Two-photon Rabi model with a Kerr term: can a converged truncation be trusted?

A doublet (σz = ±1, σ₊ = σ₋† = |↑⟩⟨↓|) couples to an untruncated oscillator a. In units of a's quantum,
H = a†a + 6σz + 0.0005a†²a² + 0.55(a² + a†²)(σ₊ + σ₋).
Among the states that H connects to |0,↓⟩ (no quanta), the lowest level seems to settle when a few are kept. Is that plateau the sector's ground energy?

Bounds are rounded outwards (lower ones down, upper ones up). Gaps and percentages come from the printed numbers, and the percentage for the plateau is rounded up.

a²σ₊ annihilates |0,↓⟩, and a†²σ₊ and a†²σ₋ alternately generate |0,↓⟩, |2,↑⟩, |4,↓⟩, |6,↑⟩, |8,↓⟩, …. In this chain d(n) = ⟨n|H|n⟩ and β(n) = ⟨n−1|H|n⟩², counting sites from 0.
|4j,↓⟩: d(2j) = 4j − 6 + 0.0005(4j)(4j−1) = 0.008j² + 3.998j − 6, β(2j) = 0.3025(4j)(4j−1).
|4j+2,↑⟩: d(2j+1) = (4j+2) + 6 + 0.0005(4j+2)(4j+1) = 0.008j² + 4.006j + 8.001, β(2j+1) = 0.3025(4j+2)(4j+1).
Thus d = −6, 8.001, −1.994, 12.015, 2.028, 16.045, 6.066, 20.091, … and β = 0, 0.605, 3.63, 9.075, 16.94, 27.225, 39.93, 55.055, ….

Cut after sites 1, 2, 3, 4, 6 and 8, the chain gives the upper bounds −6.0430786, −6.0460035, −6.0464494, −6.0465183, −6.0465363 and −6.0465374.

Further along, a flat wave of alternating sign has about this energy:
n | (d(n) + d(n+1))/2 | β(n+1) | β(n+2) | mean d minus both √β
2 | 5.0105 | 9.075 | 16.94 | −2.12
4 | 9.0365 | 27.225 | 39.93 | −2.50
10 | 21.2105 | 139.755 | 166.98 | −3.53
20 | 41.8205 | 520.905 | 572.33 | −4.93
40 | 84.2405 | 2009.205 | 2109.03 | −6.51
100 | 221.1005 | 12282.105 | 12527.13 | −1.65
200 | 481.2005 | 48763.605 | 49250.63 | 38.5
400 | 1121.4005 | 194326.605 | 195297.63 | 239

For any weight q > 0, a link can lower the energy by at most qψ(n)² + (β/q)ψ(n−1)², by a completed square. So H ≥ diag R, with R(n) = d(n) − q(n) − β(n+1)/q(n+1) and q(0) = 0. The weights q(2j) = 0.5(4j) and q(2j+1) = 0.55(4j+2) give
R(2j) = 0.008j² + 3.998j − 6 − 0.5(4j) − 0.55(4j+1) = 0.008j² − 0.202j − 6.55,
R(2j+1) = 0.008j² + 4.006j + 8.001 − 0.55(4j+2) − 0.605(4j+3) = 0.008j² − 0.614j + 5.086.
So the lowest energy is E ≥ R(26) = −7.824.

Now keep up to 96 sites exact. Positive Schur pivots on those sites prove each lower bound. With S = d(0) − E ≈ 0.0465:
last site kept | lower (pivots) | upper (chain cut there) | gap/S | time
11 | −7.83 (tail) | −6.04 | 38 | 5 ms
22 | −7.83 (tail) | −6.04 | 38 | 7 ms
38 | −7.39 (tail) | −6.04 | 29 | 6 ms
55 | −6.70 (tail) | −6.04 | 14 | 8 ms
75 | −6.70 (tail) | −6.04 | 14 | 10 ms
95 | −6.0465375800 | −6.0465375799 | 2.2e-9 | 10 ms
(tail): set by the least R further out.

So the plateau is the lowest level, to within 0.0004% of S. The last trial state peaks on site 0, |0,↓⟩, with ⟨a†a⟩ ≈ 0.0118 and ⟨σz⟩ ≈ −0.993 (uncertified). The first bound is short by 3822% of S.